Ising model on the Cairo pentagonal lattice, with J₁, J₂, J₃, J₄ and h

The infinite Cairo pentagonal lattice has sites (0,0), (4,4) of type A and (1,−3), (−3,−1), (3,1), (−1,3) of type B, repeated with periods (8,0) and (0,8), with metric R² = x² + y². Each site has a spin σ = ±1, and H = Σ J σᵢσⱼ − Σ h σᵢ, counting each pair once, with couplings labelled by symmetry class.

class | R² | example | pairs per site
1 | 8 | (5,−1) to (3,1), B–B | 1/3
2 | 10 | (0,0) to (3,1), A–B | 4/3
3 | 20 | (3,1) to (−1,3), B–B | 4/3
4 | 26 | (0,0) to (1,5), A–B | 4/3

Bound the ground-state energy per site, E₀, for (J₁, J₂, J₃, J₄, h) = (3, 2, 1, 1, 1), (4, 3, 2, −2, 7) and (8, 4, 6, −3, 1).

With spatial averages M = ⟨σ⟩ and C = ⟨σᵢσⱼ⟩, the energy per site is E = (1/3)J₁C₁ + (4/3)J₂C₂ + (4/3)J₃C₃ + (4/3)J₄C₄ − (1/3)hM_A − (2/3)hM_B. An inequality that holds in every state of a small cluster can be averaged over all the cluster's symmetry images. That makes it a linear constraint on these moments in any configuration, periodic or not. Below, a, b, c, … are the values on a cluster's sites, in order, and brackets give the classes of their pairs. Each step adds a constraint that the last optimum violates, and minimizes E again. The steps were picked from a wider search, with the final certificate known.

For (3, 2, 1, 1, 1), E = −(1/3)M_A − (2/3)M_B + C₁ + (8/3)C₂ + (4/3)C₃ + (4/3)C₄. Term by term, E ≥ −22/3 at the moments (M_A, M_B, C₁, C₂, C₃, C₄) = (1, 1, −1, −1, −1, −1).
On the pair a (0,0), b (1,5) [types AB; in class 4], L₁ = ⟨(1−a)(1−b)⟩ = 1 − M_A − M_B + C₄ ≥ 0. It was −2 at the last optimum; now linear programming gives E ≥ −20/3 at (−1, 1, −1, −1, −1, −1).
On (3,1), (−1,3) [types BB; in class 3], L₂ = ⟨(1−a)(1−b)⟩ = 1 − 2M_B + C₃ ≥ 0. It was −2; now E ≥ −19/3 at (0, 0, −1, −1, −1, −1).
On the right triangle a (0,0), b (3,1), c (−1,3) [types ABB; ab, ac in class 2; bc in 3], ⟨(a+b+c)²⟩ = 3 + 4C₂ + 2C₃ ≥ 1, as the sum is odd, so L₃ = 1 + 2C₂ + C₃ ≥ 0. It was −2; now E ≥ −4 at (−1, 1, −1, −1, 1, −1).
On (5,−1), (3,1) [types BB; in class 1], L₄ = ⟨(1−a)(1−b)⟩ = 1 − 2M_B + C₁ ≥ 0. It was −2; now E ≥ −11/3 at (0, 0, −1, −1, 1, −1).
On (5,−1), (0,0), (3,1) [types BAB; ac in 1; bc in 2; ab in 4], (a+b+c)² ≥ 1 gives L₅ = 1 + C₁ + C₂ + C₄ ≥ 0. It was −2; now E ≥ −8/3 at (1, 0, −1, 0, −1, 0).
On (3,1), (−1,3), (1,5) [types BBB; bc in 1; ab, ac in 3], (a+b+c)² ≥ 1 gives L₆ = 1 + C₁ + 2C₃ ≥ 0. It was −2; now E ≥ −38/15 at (−1/5, 1/5, 1/5, −1/5, −3/5, −1).
On (0,0), (3,1), (1,5) [types ABB; ab in 2; bc in 3; ac in 4], (a+b+c)² ≥ 1 gives L₇ = 1 + C₂ + C₃ + C₄ ≥ 0. It was −4/5; now E ≥ −22/9 at (1/3, 1/3, −1/3, −1/3, −1/3, −1/3).
On a (0,0), b (3,1), c (−1,3), d (1,5) [types ABBB; cd in 1; ab, ac in 2; bc, bd in 3; ad in 4], ⟨(a+b+c+d−1)²⟩ = 5 − 2M_A − 6M_B + 2C₁ + 4C₂ + 4C₃ + 2C₄ ≥ 1, so L₈ = 2 − M_A − 3M_B + C₁ + 2C₂ + 2C₃ + C₄ ≥ 0. It was −4/3; now E ≥ −20/9 at (1, −1/3, −1/3, −1/3, −1/3, −1/3).
The certificate is E + 20/9 = (5/9)L₃ + (7/9)L₅ + (1/3)L₇ + (2/9)L₈ + (1/9)(1 − M_A), in which no term is negative. From above, a search of periodic cells suggests σ = −1 only where y ≡ 1, 3 mod 6 (18-site cell). Per cell 4 of 6, 16 of 24, 16 of 24 and 16 of 24 pairs are antiparallel, which matches the optimum, so E₀ = −20/9.
Relative to the ordering energy (a uniformly random configuration’s energy minus this one’s), 20/9, the gap went 230%, 200%, 185%, 80%, 65%, 20%, 14%, 10%, 0, and dropping one constraint reopens it to 33% (L₃), 65% (L₅), 8.0% (L₇) or 10% (L₈). For general couplings the multipliers are (2J₂ + 2J₄ + h − J₁ − 4J₃)/3 on L₁, (10J₂ + h − 2J₁ − 8J₃ − 2J₄)/9 on L₃, (2J₁ + 2J₂ − 4J₃ + 2J₄ − h)/9 on L₅, (4J₃ + 2J₄ − 2J₂ − h)/3 on L₇, (J₁ − 2J₂ + 4J₃ − 2J₄ + h)/9 on L₈ and (2J₁ − 4J₂ + 8J₃ − 4J₄ − h)/9 on (1 − M_A). Varying J₃ alone, the proof holds for 7/8 ≤ J₃ ≤ 1. Below 7/8 the structure is beaten by σ = −1 on type A and σ = +1 on type B, with moments (−1, 1, 1, −1, 1, −1).

For (4, 3, 2, −2, 7), E = −(7/3)M_A − (14/3)M_B + (4/3)C₁ + 4C₂ + (8/3)C₃ − (8/3)C₄. With L₁ to L₈, E ≥ −29/3 at (1, 1, 1, −1, 1, 1).
On (0,0), (3,1) [types AB; in class 2], L₉ = ⟨(1−a)(1−b)⟩ = 1 − M_A − M_B + C₂ ≥ 0. It was −2; now E ≥ −23/3 at (1/3, 1/3, −1/3, −1/3, −1/3, 1).
On a (0,0), b (5,−1), c (4,4), d (−1,3) [types ABAB; da in 2; ab, bc, cd in 4], one of a = b, b = c, c = d, d ≠ a must fail. Their failure rates obey 3(1 − C₄)/2 + (1 + C₂)/2 ≥ 1, or L₁₀ = 2 + C₂ − 3C₄ ≥ 0. It was −4/3; now E ≥ −56/9 at (2/3, 1/3, −1/3, 0, −1/3, 2/3).
On a (−5,1), b (3,1), c (−1,3), d (1,5) [types BBBB; cd in 1; ac, bc, bd in 3; ad in a further class 7, with R² = 52; ab in a further class 9, with R² = 64], ⟨(a+b+c+d−1)²⟩ = 5 − 8M_B + 2C₁ + 6C₃ + 2C₇ + 2C₉ ≥ 1, so 2 − 4M_B + C₁ + 3C₃ + C₇ + C₉ ≥ 0. On a (1,−3), b (0,0), c (−5,1), d (3,1) [types BABB; ab, bd in 2; ad in 3; bc in 4; ac in 7; cd in 9], ⟨(a+b−c+d−1)²⟩ = 5 − 2M_A − 2M_B + 4C₂ + 2C₃ − 2C₄ − 2C₇ − 2C₉ ≥ 1, so 2 − M_A − M_B + 2C₂ + C₃ − C₄ − C₇ − C₉ ≥ 0. Adding these two cancels C₇ and C₉ and leaves L₁₁ = 4 − M_A − 5M_B + C₁ + 2C₂ + 4C₃ − C₄ ≥ 0. It was −2/3; now E ≥ −91/15 at (3/5, 1/5, −3/5, −1/5, −1/5, 3/5).
The certificate is E + 91/15 = (7/30)L₄ + (2/5)L₆ + (7/15)L₈ + (49/30)L₉ + (29/30)L₁₀ + (7/30)L₁₁. Take σ = −1 only where 4x + 3y ≡ 0, 3, 9, 17, 19, 20, 21, 23, 31, 37 mod 40 (30-site cell). Per cell 8 of 10, 24 of 40, 24 of 40 and 8 of 40 pairs are antiparallel, which matches the optimum, so E₀ = −91/15.
Relative to the ordering energy, 91/15, the gap went 59%, 26%, 2.6%, 0, and dropping one constraint reopens it to 2.6% (L₄), 4.4% (L₆), 1.8% (L₈), 11% (L₉), 20% (L₁₀) or 2.6% (L₁₁). For general couplings the multipliers are (6J₁ − 12J₂ − 12J₃ − 4J₄ + 5h)/30 on L₄, (3J₁ − 6J₂ + 4J₃ − 2J₄)/15 on L₆, (J₁ + 18J₂ − 2J₃ + 6J₄ − 5h)/15 on L₈, (2J₁ − 24J₂ − 4J₃ − 8J₄ + 15h)/30 on L₉, (2J₁ + 16J₂ − 4J₃ − 8J₄ − 5h)/30 on L₁₀ and (8J₃ + 5h − 4J₁ − 12J₂ − 4J₄)/30 on L₁₁. Varying J₂ alone, the proof holds for 47/18 ≤ J₂ ≤ 43/12. Above 43/12 the structure is beaten by σ = −1 only at (5,−1), (0,0), (−5,1), (7,3), (1,5), with periods (8,8), (8,−8) (12-site cell), with moments (1/2, 0, −1, −1/2, 0, 1/2).

For (8, 4, 6, −3, 1), E = −(1/3)M_A − (2/3)M_B + (8/3)C₁ + (16/3)C₂ + 8C₃ − 4C₄. With L₁ to L₁₁, E ≥ −371/45 at (1, −2/15, 1, 0, −1, 2/3).
On the sites of L₅, (b+c−a)² ≥ 1 gives L₁₂ = 1 − C₁ + C₂ − C₄ ≥ 0. It was −2/3; now E ≥ −8 at (4/5, 0, 1/5, −1/5, −3/5, 3/5).
On a (−1,−5), b (−4,−4), c (4,−4), d (1,−3), e (−3,−1), f (5,−1), g (0,0), k (−5,1), l (3,1), m (−1,3), o (−4,4), p (4,4), r (1,5) [types BAABBBABBBAAB], add these lines, whose means follow the arrows:
  −(b + c + o + p) → −4M_A
  −(d + e + l + m) → −4M_B
  ab + be + cd + cf + dg + eg + gl + gm + ko + lp + mo + pr → 12C₂
  ae + de + df + dl + em + km + lm + lr → 8C₃
  −(ac + ag + bk + fg + fp + gk + gr + or) → −8C₄
Over 2¹³ states the least sum is −12, so L₁₃ = 3 − M_A − M_B + 3C₂ + 2C₃ − 2C₄ ≥ 0. It was −4/5; now E ≥ −39/5 at (−1/5, 1/5, 1/5, −1/5, −3/5, 3/5).
On a (−1,−5), b (4,−4), c (1,−3), d (−3,−1), e (5,−1), f (0,0), g (8,0), k (3,1), l (−1,3), m (7,3), o (4,4), p (1,5), r (9,5), s (5,7) [types BABBBAABBBABBB], add:
  −3(b + g) → −6M_A
  2k + l + p − 2(d + s) − 3(c + m) − 4e → −10M_B
  4(df + fl + op + os) + 3(bc + be + eg + gm) + 2(cf + fk + ko + mo) → 36C₂
  4(cd + kl + kp + ms) + 3(ad + rs) + 2(ce + dl + em + ps) + ck + km → 32C₃
  −2(fp + lo) − 3(ef + eo) − 5(ab + bk + gk + gr) → −30C₄
  2bg − (bf + go) → 0, in a further class 5, with R² = 32
  cl + mp − (dk + ks) → 0, in a further class 6, with R² = 40
  2(ak + kr) − 2(dp + ls) → 0, in class 7
Over 2¹⁴ states the least sum is −42, so L₁₄ = 21 − 3M_A − 5M_B + 18C₂ + 16C₃ − 15C₄ ≥ 0. It was −8/5; now E ≥ −949/123 at (−1/41, 9/41, −11/41, −13/41, −15/41, 23/41).
On a (3,−7), b (−1,−5), c (−4,−4), d (4,−4), e (−7,−3), f (1,−3), g (−3,−1), k (5,−1), l (0,0), m (−5,1), o (3,1), p (−1,3), r (7,3), s (−4,4), t (4,4), u (1,5), v (−3,7) [types BBAABBBBABBBBAABB], add:
  −(c + d + s + t) → −4M_A
  −(a + b + e + k + m + r + u + v) − 2(f + g + o + p) → −16M_B
  bf + gm + ko + pu → 4C₁
  2(cg + df + fl + gl + lo + lp + ot + ps) + ad + bc + ce + dk + ms + rt + sv + tu → 24C₂
  2(af + eg + fg + fo + gp + op + or + pv) + ab + bg + em + fk + kr + mp + ou + uv → 24C₃
  −(bl + cf + do + gs + kl + lm + lu + pt) → −8C₄
  cp + dg + ft + os − (ac + dr + es + tv) → 0, in a further class 8, with R² = 58
Over 2¹⁷ states the least sum is −24, so L₁₅ = 6 − M_A − 4M_B + C₁ + 6C₂ + 6C₃ − 2C₄ ≥ 0. It was −14/41; now E ≥ −346/45 at (1/15, 1/10, −1/5, −3/10, −2/5, 17/30).
The certificate is E + 346/45 = (121/90)L₃ + (233/90)L₆ + (173/180)L₁₀ + (19/180)L₁₃ + (1/20)L₁₄ + (7/90)L₁₅. Take σ = −1 only at (5,−9), (11,−7), (−1,−5), (4,−4), (5,−1), (13,−1), (−16,0), (0,0), (8,0), (−5,1), (3,1), (−9,3), (15,3), (4,4), (20,4), (−15,5), (9,5), (−3,7), (−8,8), (3,9), (−9,11), (−4,12), (−7,13), (1,13), with periods (8,16), (32,−8) (54-site cell). Per cell 12 of 18, 48 of 72, 48 of 72 and 16 of 72 pairs are antiparallel, and the moments are (1/9, 1/9, −1/3, −1/3, −1/3, 5/9), so −346/45 ≤ E₀ ≤ −23/3. The gap, (1/20)·(4/9) = 1/45, comes from L₁₄ = 4/9. The search did not close it.
Relative to the ordering energy, 23/3, the gap went 7.5%, 4.3%, 1.7%, 0.64%, 0.29%, and dropping one constraint widens it to 21% (L₃), 66% (L₆), 17% (L₁₀), 0.79% (L₁₃), 1.2% (L₁₄) or 0.64% (L₁₅). The simpler choice of σ = −1 only at (5,−1), (0,0), (−5,1), (7,3), (1,5), with periods (8,8), (8,−8) (12-site cell) has moments (1/2, 0, −1, −1/2, 0, 1/2), so the certificate's nonzero terms are L₁₄ = 3 and L₁₅ = 1/2, and it lies (1/20)·3 + (7/90)·(1/2) = 17/90 above the lower bound.

The searches whose results were kept took 3 s.